Lehmann's bounds on two ¹Σg⁺ levels of two electrons on four charges 1/2 (line with spacings R, 3R/2 and R, R = 3 bohr)

Two electrons move in the continuum around fixed point charges: X(1), X(2), X(3) and X(4) lie on a line in that order, with spacings R, 3R/2 and R, where R = 3. In atomic units Ĥ = h₁ + h₂ + 1/r₁₂, with h = −∇²/2 − (1/2)/r_X(1) − (1/2)/r_X(2) − (1/2)/r_X(3) − (1/2)/r_X(4). Energies omit the Coulomb energy among the centres, 2·(1/4)/3 + (1/4)/4.5 + 2·(1/4)/7.5 + (1/4)/10.5 ≈ 0.313. The point group is D∞h, of whose rotations about the z axis only multiples of 45° are used to sort the states. In the sector ¹Σg⁺ (totally symmetric), the levels are E₀ ≤ E₁ ≤ …, with each multiplet counted once. Enclose the lowest few together.

Energy bounds are rounded outwards (lower ones and ρ down, upper ones up), and certified gaps are rounded up. The height above E₀ and its percentage come from the printed bounds.

The states of h below −0.104 are counted by the eigenvalues above 1 of its Birman–Schwinger kernel. Expanding that in 1540 Sturmians, with a bound on the rest, shows that eigenvalue number 26 is at most 0.974, so there are only 25: 5×σg + 4×σu + 3×πu + 2×πg + δg + δu + φu. Gaussian orbitals |i⟩ approximate those, and πu + σu + σg + πg more allow for correlation. Bounds on their residuals prove h ≥ Σ eᵢ|i⟩⟨i| − 0.104(1 − P), where P projects on all 31. These are the main ones used below, with their radius about the centre of charge, their mean inverse distance from each kind of centre (which shows where they sit) and their e:

orbital | √⟨r²⟩ | ⟨1/r_X(1)⟩ | ⟨1/r_X(2)⟩ | e
1σg | 3.66 | 0.25 | 0.40 | −0.4834
1σu | 4.52 | 0.31 | 0.35 | −0.4361
2σg | 5.41 | 0.31 | 0.26 | −0.3141
2σu | 6.4 | 0.25 | 0.28 | −0.2347
3σg | 7.2 | 0.14 | 0.18 | −0.2095
4σg | 11 | 0.14 | 0.13 | −0.1459

Without repulsion a configuration has its bare energy, the sum of its e. A state with an electron outside P is only known to lie above −0.4834 − 0.104 = −0.5874, a ceiling on every bound from these orbitals. Bazley's projection restores part of the repulsion: by Cauchy–Schwarz, 1/r₁₂ is at least the operator that is (Q r₁₂ Q)⁻¹ on a set Q of configurations and 0 elsewhere, so that replacement lowers every level.

Alone in Q, a configuration is lifted by 1/⟨r₁₂⟩, which is less than its true ⟨1/r₁₂⟩, while the others stay at their bare energies. The lowest few are:

sector | configuration | bare | ⟨r₁₂⟩ | bare + 1/⟨r₁₂⟩ | ⟨1/r₁₂⟩
¹Σg⁺ | (1σg)² | −0.4834 − 0.4834 = −0.9668 | 4.652 | −0.75 | 0.294
¹Σg⁺ | (1σu)² | −0.4361 − 0.4361 = −0.8722 | 5.628 | −0.69 | 0.272
¹Σg⁺ | 1σg 2σg | −0.4834 − 0.3141 = −0.7975 | 5.593 | −0.62 | 0.279
¹Σg⁺ | 1σg 3σg | −0.4834 − 0.2095 = −0.6929 | 7.492 | −0.56 | 0.173
¹Σg⁺ | 1σu 2σu | −0.4361 − 0.2347 = −0.6708 | 6.655 | −0.52 | 0.257
¹Σg⁺ | 1σg 4σg | −0.4834 − 0.1459 = −0.6293 | 10.42 | −0.53 | 0.132
¹Σg⁺ | (2σg)² | −0.3141 − 0.3141 = −0.6282 | 6.716 | −0.48 | 0.229

That projection supplies a ρ ≤ Eₙ. Take the lowest n Ritz functions ψ of K correlated Gaussians, with upper bounds λ and residuals r = (Ĥ − λ)ψ. If their matrix of (Ĥ − x)(Ĥ − ρ) has k negative eigenvalues, then at least k levels lie between x and ρ, so Eₙ₋ₖ > x. That is Lehmann's bound. Even with half its kinetic energy, h is certified to stay above −0.66. So with T the electrons' kinetic energy and any s > 0, Ĥ + c ≥ (T + s)/2 for c = 1.32 + s/2. Dividing the product by Ĥ + c gives a weighted bound, in which (ρ + c)μ takes the place of ‖r‖² when x is near λ, for a certified μ ≥ 2⟨r|(T + s)⁻¹|r⟩. For comparison, "one by one" estimates the gap from applying that to single functions from the top down, each taking as its ρ the better of the result for the level above and Bazley's bound on it.

¹Σg⁺ has 6·7/2 (σg⊗σg) + 5·6/2 (σu⊗σu) + 4·5/2 (πu⊗πu) + 3·4/2 (πg⊗πg) + 1·2/2 (δg⊗δg) + 1·2/2 (δu⊗δu) + 1·2/2 (φu⊗φu) = 55 configurations. With Q made from the lowest orbitals:

orbitals | size of Q | E₀ ≥ | E₁ ≥ | E₂ ≥
1 | 1 | −0.8722 | −0.7975 | −0.7519
2 | 2 | −0.7975 | −0.7756 | −0.6929
3 | 4 | −0.7772 | −0.6929 | −0.6708
5 | 5 | −0.7768 | −0.6929 | −0.6708
7 | 10 | −0.7761 | −0.6394 | −0.6293
12 | 15 | −0.7761 | −0.6389 | −0.6293
18 | 29 | −0.7758 | −0.6385 | ceiling
25 | 37 | −0.7758 | −0.6383 | ceiling
28 | 46 | −0.7755 | −0.6376 | ceiling
31 | 55 | −0.7754 | −0.6369 | ceiling

Take n = 2, ρ = −0.588, s = 0.2 and c = 1.42. In brackets is each Ritz value's gap to its weighted lower bound, with both rounded outwards:

K | λ₀ | λ₁ | seconds
8 | −0.7681 (0.1248) | −0.623 (0.206) | 0.7
16 | −0.7730 (0.0167) | −0.6304 (0.1017) | 1.4
32 | −0.7743 (0.0036) | −0.6325 (0.0235) | 3.0
64 | −0.77458 (0.00052) | −0.6330 (0.0042) | 7.3
128 | −0.774622 (0.000063) | −0.63310 (0.00039) | 20
256 | −0.7746266 (0.0000070) | −0.633108 (0.000056) | 80

At K = 256, the certified gaps compare with the estimates from the matrix's diagonal alone:

level | ‖r‖²/(ρ − λ) | unweighted gap | μ(ρ + c)/(ρ − λ) | weighted gap | one by one
E₀ | 0.00132/0.1866266 ≈ 0.0071 | 0.0072 | 1.53×10⁻⁶·0.832/0.1866266 ≈ 6.8×10⁻⁶ | 0.0000070 | 8.5×10⁻⁶
E₁ | 0.00126/0.045108 ≈ 0.028 | 0.028 | 2.98×10⁻⁶·0.832/0.045108 ≈ 5.5×10⁻⁵ | 0.000056 | 5.5×10⁻⁵

level | leading configurations (uncertified) | best enclosure | height above E₀
E₀ | (1σg)² 58%, (1σu)² 31% | [−0.7746336, −0.7746266] | —
E₁ | (1σg)² 27%, (1σu)² 26% | [−0.633164, −0.633108] | [0.1414626, 0.1415256] (±0.022%)